Bound states of a network with two attractive vertices and one lead

The wires are AC, BE of length 1; AD, BC, CD, DE, DF of length 2; AB, EF of length 3. A half-infinite lead starts at E. A continuous ψ has the energy ∫ψ′² + Σαψ(vertex)², with α = −1 at C; α = −1/2 at F; α = 0 at A, D and E; α = 1 at B. Count the levels λ = −κ² below the continuum, and bound them.

Bounds on λ and κ are rounded outwards (lower ones down, upper ones up), and for the supersolution κ coth κℓ is rounded down and κ/sinh κℓ up. Percentages and factors come from the printed bounds, and are rounded up.

For given vertex values, named after the vertices, the least energy is approached with ψ linear on the wires and nearly constant on the leads:

11A²/6 + 17B²/6 + C² + 2D² + 11E²/6 + F²/3 − 2AB/3 − 2AC − AD − BC − 2BE − CD − DE − DF − 2EF/3
= (1/3)(F − 3D/2 − E)² + (3/2)(E − 2B/3 − 2D/3)² + (11/6)(A − 2B/11 − 6C/11 − 3D/11)² + (139/66)(B − 45C/139 − 50D/139)² + (65/278)(C − 283D/65)² − (1107/260)D².

With one negative square, there is exactly one negative level.

Cutting every wire at its midpoint lowers all levels, and forcing ψ = 0 at a vertex's neighbours raises the lowest. Either way, each attractive vertex is left at the centre of a star, whose κ solves one equation.

vertex | cut star | pinned star
C | κ[tanh(κ/2) + 2 tanh(κ)] = 1, κ ≤ 0.67 | unbound: Σ1/ℓ = 2 ≥ 1
F | κ[tanh(κ) + tanh(3κ/2)] = 1/2, κ ≤ 0.475 | unbound: Σ1/ℓ = 5/6 ≥ 1/2

So λ₁ ≥ −0.449. No pinned star binds, though the network does.

For given vertex values, the least energy plus κ²∫ψ² is a quadratic form. Its matrix Q has the diagonal α + κ×(leads) + Σκ coth κℓ and the off-diagonals −κ/sinh κℓ. At κ = 0.31, (κ coth κℓ, κ/sinh κℓ) is (1.031, 0.985) for ℓ = 1; (0.562, 0.470) for ℓ = 2; (0.424, 0.290) for ℓ = 3. Rounded down and applied to (35, 18, 50, 31, 20, 42), Q gives

A: 2.017×35 − 0.290×18 − 0.985×50 − 0.470×31 = 1.555
B: 3.017×18 − 0.290×35 − 0.470×50 − 0.985×20 = 0.956
C: 1.155×50 − 0.985×35 − 0.470×(18 + 31) = 0.245
D: 2.248×31 − 0.470×(35 + 50 + 20 + 42) = 0.598
E: 2.327×20 − 0.985×18 − 0.470×31 − 0.290×42 = 2.06
F: 0.486×42 − 0.470×31 − 0.290×20 = 0.042

Such a positive vector with no negative row (a supersolution) makes Q positive semidefinite, so λ₁ ≥ −0.0961. In general Q has one negative pivot for each level below −κ². Take the pivots from A to F.

At κ = 0.296 they are 2.00, 2.96, 0.530, 1.14, 1.37, 0.0038, and at 0.295 the negative one is F's −0.0022, so −0.08762 ≤ λ₁ ≤ −0.08702.

Against that upper bound, κ² of the deepest cut star overstates the binding energy by at most a factor of 5.2, and the supersolution, with κ set just above the numerical ground state's, overstates it by at most 11%.

With R the inverse of the zero-energy form's matrix, changing one α by −1/Rᵥᵥ makes that form singular, and a level passes through zero.

vertex | α | Rᵥᵥ | the count becomes
A | 0 | 0.05239 | 2 for α < about −19.1
B | 1 | 208/1107 | 2 for α < −899/208 ≈ −4.32
C | −1 | −194/1107 | 0 for α ≥ 913/194 ≈ 4.71
D | 0 | −0.2349 | 0 for α ≥ about 4.26
E | 0 | 34/123 | 2 for α < −123/34 ≈ −3.62
F | −1/2 | 178/123 | 2 for α < −106/89 ≈ −1.19